The saturation field of the spin-(½, 1) Heisenberg cross-coupled ladder with four-spin exchange

Each cell n ∈ ℤ has spins aₙ and bₙ of lengths ½ and 1 (ħ = 1), and

H = H₀ − h Sᶻ_total, with H₀ = Σₙ [aₙ·aₙ₊₁ + bₙ·bₙ₊₁ + aₙ·bₙ + 1.5 (aₙ·bₙ₊₁ + bₙ·aₙ₊₁) − (aₙ·bₙ₊₁)(bₙ·aₙ₊₁)].

Bracket h_sat, the least h at which the polarized state is a ground state.

Bounds and percentage ranges are rounded outwards (lower ends down, upper ends up). Excesses come from the printed numbers.

The polarized state has ⟨H₀⟩ = 1/4 + 1 + 1/2 + 2 × 1.5 × 1/2 − 1/4 = 3 per cell. A magnon (one spin lowered by a step) of momentum k costs an eigenvalue of h + T, where the Hermitian matrix T has

T_aa = −4 + cos k, T_bb = −3.5 + 2 cos k, T_ab = √2 (0.5 + cos k).

With u = cos k, det(h + T) = (h − 4.5)(h + 3u − 3). This is h(h − 4.5) at k = 0 and (h − 6)(h − 4.5) at k = π. Over all k, the largest root in h occurs at k = π. Below it a magnon lowers the energy, so h_sat ≥ h₁ = 6, where det(h + T) = 4.5(u + 1).

N magnons that change H₀ by E prove h_sat ≥ −E/N. A site named twice is lowered twice. On Bloch sums of the magnon pairs a₁b₁, a₁a₂, b₁b₂ and b₁b₃ with momentum 0, H₀ changes by [[−8.5, 2√2, 1.5√2, 0], [2√2, −8, −0.5, 0], [1.5√2, −0.5, −6.25, 2], [0, 0, 2, −7]], with lowest level at most −11.8717, so h_sat ≥ 5.9358, not yet above h₁. Each row below limits the span from the first magnon to the last, in sites ordered a₁, b₁, a₂, …, which cramps the larger N.

N | greatest span | states | momentum | mean span | h_sat ≥ | above h₁?
2 | 48 | 97 | 0 | 2.4 | 6.2469 | yes
3 | 24 | 600 | π | 10.1 | 6.1697 | yes
4 | 12 | 644 | 0 | 8.1 | 6.0402 | yes
5 | 8 | 404 | π | 6.6 | 5.3288 | no
6 | 6 | 144 | 0 | 5.4 | 4.2793 | no

The two magnons favour a₁b₁ (38%), a₁a₂ (22%) and b₁b₂ (12%), with the rest spread over other configurations.

From above, H is the sum of the translates of

K = a₁·a₂ + b₁·b₂ + (1/2) (a₁·b₁ + a₂·b₂) + (3/2) (a₁·b₂ + b₁·a₂) − (a₁·b₂)(b₁·a₂) − h[(1/2) (aᶻ₁ + aᶻ₂ + bᶻ₁ + bᶻ₂)],

whose polarized state lies below all its states with 1, 2, 3 and 4 magnons beyond h ≈ 6.000, 6.8042, 5.431 and 3.402 respectively (no larger number needs more than the highest of these), so h_sat ≤ 6.805. Longer runs of sites, and added terms that cancel between translates, give these upper bounds:

best cluster tried of each length | equal shares | best terms added | excess over 6.2469 | time
a₁…b₂ | 6.805 | 6.805 | 8.9% | 0.07 s
a₁…a₃ | 7.581 | 6.466 | 3.5% | 0.1 s
a₁…b₃ | 7.511 | 6.462 | 3.4% | 0.2 s
a₁…a₄ | 7.785 | 6.381 | 2.1% | 0.5 s

So 6.2469 ≤ h_sat ≤ 6.381, which exceeds h₁ by 4.1 to 6.4%. The lower bound comes from the row with N = 2 and greatest span 48, and the upper from the row a₁…a₄, by separate certificates that are not printed.

With coupling g on (aₙ·bₙ₊₁)(bₙ·aₙ₊₁), and 2, 3 and 4 magnons kept within spans of only 32, 16 and 10 sites, which can understate or hide their binding:

g | h₁ | reached at | from 2 to 4 magnons | best upper bound on a₁…a₄
−0.25 | (93 + √393)/16 ≈ 7.0515 | k = π | not needed | 7.0516
−0.5 | (45 + √73)/8 ≈ 6.6930 | k = π | not needed | 6.6931
−1.5 | (39 + √17)/8 ≈ 5.3904 | k = π | 6.2457 (N = 2) | 6.3573
−2 | 5 | k = π | 6.3476 (N = 2) | 6.4208
−3 | (15 + √17)/4 ≈ 4.7808 | k = π | 6.6520 (N = 2) | 6.6881